A pseudospin-7/2 Bose gas with collision energies 2, 1, 0, 2: bounds for all particle numbers

N bosons share the 8 states of a pseudospin f = 7/2, such as the lowest Landau level of a sphere with 7 vortices. With n_F the number of pairs of total spin F = 1, 3, 5, 7,
H = 2 n₁ + n₃ + 2 n₇.
Bound the ground-state energy E_N for every N, and the energy per pair e = lim 2E_N/N².

Bounds are rounded outwards (lower ones down, upper ones up). Gaps and percentages come from the printed numbers.

The energy per pair is linear in the fractions x_F of pairs with each F, and any condensate bounds it from above. In one Zeeman state the x_F are squared Clebsch–Gordan coefficients, and the energies are about 2 for |7/2⟩, 1.077 for |5/2⟩, 1.184 for |3/2⟩ and 1.379 for |1/2⟩. The lowest has x = (0, 0, 6/13, 7/13). Among all superpositions of two Zeeman states, the following have the two lowest interior minima. The state √p |5/2⟩ + √(1 − p) |−5/2⟩ has at most (14/13) p² + (14/13) (1 − p)² + 1.68349 p(1 − p), which is at most 0.9594 at p = 1/2. The state √p |5/2⟩ + √(1 − p) |−3/2⟩ has (14/13) p² + (508/429) (1 − p)² + (4790/3003) p(1 − p), which is 3431/3575 ≤ 0.9598 at p = 29/50. Varying all 8 amplitudes gives e ≤ 0.9523, with x ≈ (0.125, 0.124, 0.462, 0.289).

For k = 1, …, 7, the rank-k multipole's square, N + 2 Σ R_k(F) n_F with the 6j symbol R_k(F) = 8{7/2 7/2 F; 7/2 7/2 k}, isn't negative. So G_k = Σ R_k(F) x_F ≥ −1/(N − 1), which tends to 0. Minimizing over the x_F under such conditions bounds e from below. Start from e ≥ 0 at x₅ = 1, and each time impose the violated one that gains most. Bounds come from the unrounded minima.
1. G₂ = (85 x₁ + 5 x₃ − 55 x₅ + 49 x₇)/105 is −11/21 there. Imposing G₂ ≥ 0 gives e ≥ 0.7857, at x₁ = 11/28 and x₅ = 17/28. In its place, G₁ (which was −0.048) would give 0.1153 and G₃ (which was −0.013) would give 0.0312.
2. G₁ = (−59 x₁ − 39 x₃ − 3 x₅ + 49 x₇)/63 is −25/63 there. Imposing G₁ ≥ 0 gives e ≥ 0.9230, at x₁ = 7/36, x₅ = 7/13 and x₇ = 125/468. In its place, G₃ (which was −0.25) would give 0.8388 and G₆ (which was −0.056) would give 0.7993.
3. G₃ = (−143 x₁ + 93 x₃ − 3 x₅ + 49 x₇)/231 is −7/99 there. Imposing G₃ ≥ 0 gives e ≥ 0.9424, at x₁ ≈ 0.146, x₃ ≈ 0.093, x₅ ≈ 0.482 and x₇ ≈ 0.279.
All 7 now hold. As Σ x_F = 1,
2 x₁ + x₃ + 2 x₇ = 6469/6864 + (4055/2288) G₂ + (39/176) G₁ + (57/208) G₃,
so for every N, (6469/6864) N(N − 1) − (5189/2288) N ≤ 2E_N ≤ 0.9523 N(N − 1).

Unrounded, the best condensate has G₁ ≈ 0.0085, G₂ ≈ 0.00015, G₃ ≈ 0.028, G₄ ≈ 0.22, G₅ ≈ 0.16, G₆ ≈ 0.080, G₇ ≈ 0.13. With its energy rounded up to 0.9523, the excess of 0.0099 over 0.9424 comes from the certificate's terms (multiplier times value in the unrounded state), led by (57/208)·0.0279 for G₃ (77%), (39/176)·0.00845 for G₁ (19%) and (4055/2288)·0.000154 for G₂ (3%). The other 1% is rounding.

Any q of the bosons have at least the q-particle ground energy, so that energy per pair also bounds e. It can be taken for the plain H, or after subtracting the best multiples of the G_k.
q | levels | e ≥, plain | e ≥, with G_k | gap | time
2 | 4 | 0.0000 | 0.9424 | 4.1% | <1 ms
3 | 10 | 0.3707 | 0.9424 | 4.1% | 70 ms
4 | 24 | 0.4952 | 0.9424 | 4.1% | 0.1 s
6 | 94 | 0.6924 | 0.9424 | 4.1% | 0.2 s
8 | 289 | 0.7500 | 0.9424 | 4.1% | 0.3 s
Gaps are shares of 43/36 − 0.9523, the gain over the mean pair energy. So 0.9424 ≤ e ≤ 0.9523. With the energy capped at that upper bound, the linear program proves that the optimal condensate has 0.121 ≤ x₁ ≤ 0.148 and a spin per boson, √(15.75 G₁), of at most 0.84.

At finite N, the bounds on E_N are:
N | ≥ (same certificate) | ≥ (linear program at this N) | ≤ (diagonalization) | ≤ (condensate)
6 | 7.3 | 7.6 | 10.4 | 14.3
8 | 17.3 | 17.5 | 21.1 | 26.7
9 | 23.7 | 23.8 | 28.0 | 34.3
12 | 48.5 | 48.5 | 53.5 | 62.9
16 | 94.9 | 94.9 | 102.5 | 114.3